Closed-walk bounds for the Γ-matrix Kitaev model on a bond-depleted pyrochlore lattice, K = (1, 1, 3, 3)

Spins 3/2, each with five anticommuting Hermitian matrices Γ that square to 1, sit on an infinite pyrochlore lattice with 1/3 of its bonds removed. Its 3D cell has four sites (A1, A2, B1, B2), and B2(0,−1,0) is B2 shifted by (0,−1,0) cells. Each cell's eight bonds form four symmetry classes:
class 1, K₁ = 1: A1–B2(0,−1,0), A2–B1(0,1,1) (making dimers)
class 2, K₂ = 1: A1–A2, A1–A2(−1,0,0) (making chains)
class 3, K₃ = 3: A1–B1, A2–B2 (making dimers)
class 4, K₄ = 3: A1–B2, A2–B1(1,0,0) (making dimers)
A site uses a different Γ for each of its bonds in H = Σ K ΓᵢΓⱼ. Bound the ground-state energy per site, e, without assuming a flux sector.

Bounds are rounded outwards (lower ones down, upper ones up). Gaps come from the printed bounds.

Kitaev's mapping turns H into free Majorana fermions with conserved bond signs uᵢⱼ = −uⱼᵢ = ±1. For the best signs, e = −⟨|ε|⟩/2, averaged over the eigenvalues ε of Mᵢⱼ = iKuᵢⱼ. Row sums show |ε| ≤ 9. The moments μₙ = ⟨εⁿ⟩ count closed walks, and odd loops cancel against their reverses. Let w₁, w₂, w₃, w₄, w₅ be the mean product of iu around these loops, from −1 (π flux) to 1:
w₁: A1–A2–B1(1,0,0)–A1(1,0,0)–B2(1,−1,0)–A1(1,−1,0)–A2(0,−1,0)–B2(0,−1,0), two octagons a cell
w₂: A1–A2–A1(1,0,0)–B2(1,−1,0)–A1(1,−1,0)–B1(1,−1,0)–A2(0,−1,0)–B2(0,−1,0), two octagons a cell
w₃: A1–B2–A2–A1(1,0,0)–B2(1,−1,0)–A1(1,−1,0)–A2(0,−1,0)–B2(0,−1,0), two octagons a cell
w₄: A1–A2–A1(1,0,0)–B2(1,−1,0)–A2(1,−1,0)–A1(1,−1,0)–A2(0,−1,0)–B2(0,−1,0), two octagons a cell
w₅: A1–A2–A1(1,0,0)–B2(1,0,0)–A1(1,1,0)–A2(0,1,0)–A1(0,1,0)–B2, two octagons a cell
With ΣK² = 21 at A1 and 19 at B1,
  μ₂ = 20
  μ₄ = 638
  μ₆ = 23177
  μ₈ = 897438 + 648w₁ + 648w₂ + 648w₃ + 72w₄ + 72w₅
  μ₁₀ = 36127920 + 98010w₁ + 98010w₂ + 98010w₃ + 11790w₄ + 11790w₅ + 123120v
where −1 ≤ v ≤ 1 averages the 32 further loops a cell that 10 steps can trace.

Cauchy–Schwarz gives e ≥ −√μ₂/2 ≥ −2.2361. An even polynomial that touches t = |ε| from above at 3 and 6 uses more:
  32076 + 6075t² − 108t⁴ + t⁶ − 26244t = (t − 3)²(t − 6)²(99 + 18t + t²) ≥ 0.
Averaging gives 26244⟨|ε|⟩ ≤ 107849 for any flux. So e ≥ −107849/52488 > −2.0548.

For a trial sector, take u = 1 along each bond as listed, but −1 on A1–B2(0,−1,0), A2–B1(0,1,1) and A1–A2, repeated in every cell. Then w₁ = 1, w₂ = −1, w₃ = 1, w₄ = 1 and w₅ = 1, and this sector has μ₄ = 638 and μ₆ = 23177. Hölder's inequality gives e ≤ −√(μ₂³/μ₄)/2 ≤ −1.7705, and polynomials under |ε| of degree 8, 12 and 32 give −1.9034, −1.9490 and −1.9880. An uncertified band sum is −1.9952.

Any even polynomial above |ε| on [0, 9] bounds e from below once every loop is given its worst flux. A linear program picks one of each degree, and Sturm's theorem checks it. The last two columns describe the uncertified optimum, and like the gap they use the loop relations.
degree | loop types | e ≥ | with loop relations | relative gap to −1.9880 | touches at t | w₁, w₂, w₃, w₄
2 | 0 | −2.2361 | −2.2361 | 12% | 4.5 | –
4 | 0 | −2.1561 | −2.1561 | 8.5% | 4.0, 9.0 | –
6 | 0 | −2.0500 | −2.0500 | 3.1% | 2.5, 6.1 | –
8 | 5 | −2.0402 | −2.0402 | 2.6% | 2.3, 6.0, 9.0 | −1, −1, −1, −1
10 | 21 | −2.0204 | −2.0204 | 1.6% | 1.9, 5.1, 6.6 | 0.06, 1, 1, 1
12 | 88 | −2.0175 | −2.0170 | 1.5% | 1.8, 4.8, 6.5, 9.0 | 0, 1, 0, 1
14 | 530 | −2.0102 | −2.0084 | 1.0% | 1.5, 3.8, 5.8, 6.8 | 0.11, 0.33, 0.11, −0.11
The 8784 loop relations at degree 14 are among the linear inequalities that follow when two loops' signs fix that of a third.

The best lower bound is the table's entry for degree 14 with loop relations, from a separate polynomial that isn't printed. So −2.0084 ≤ e ≤ −1.9880. The 0.0204 between the bounds is too wide for this energy argument to fix the sign of w₁, w₂ or w₃. Only w₁, w₂ and w₃ were tested in this way.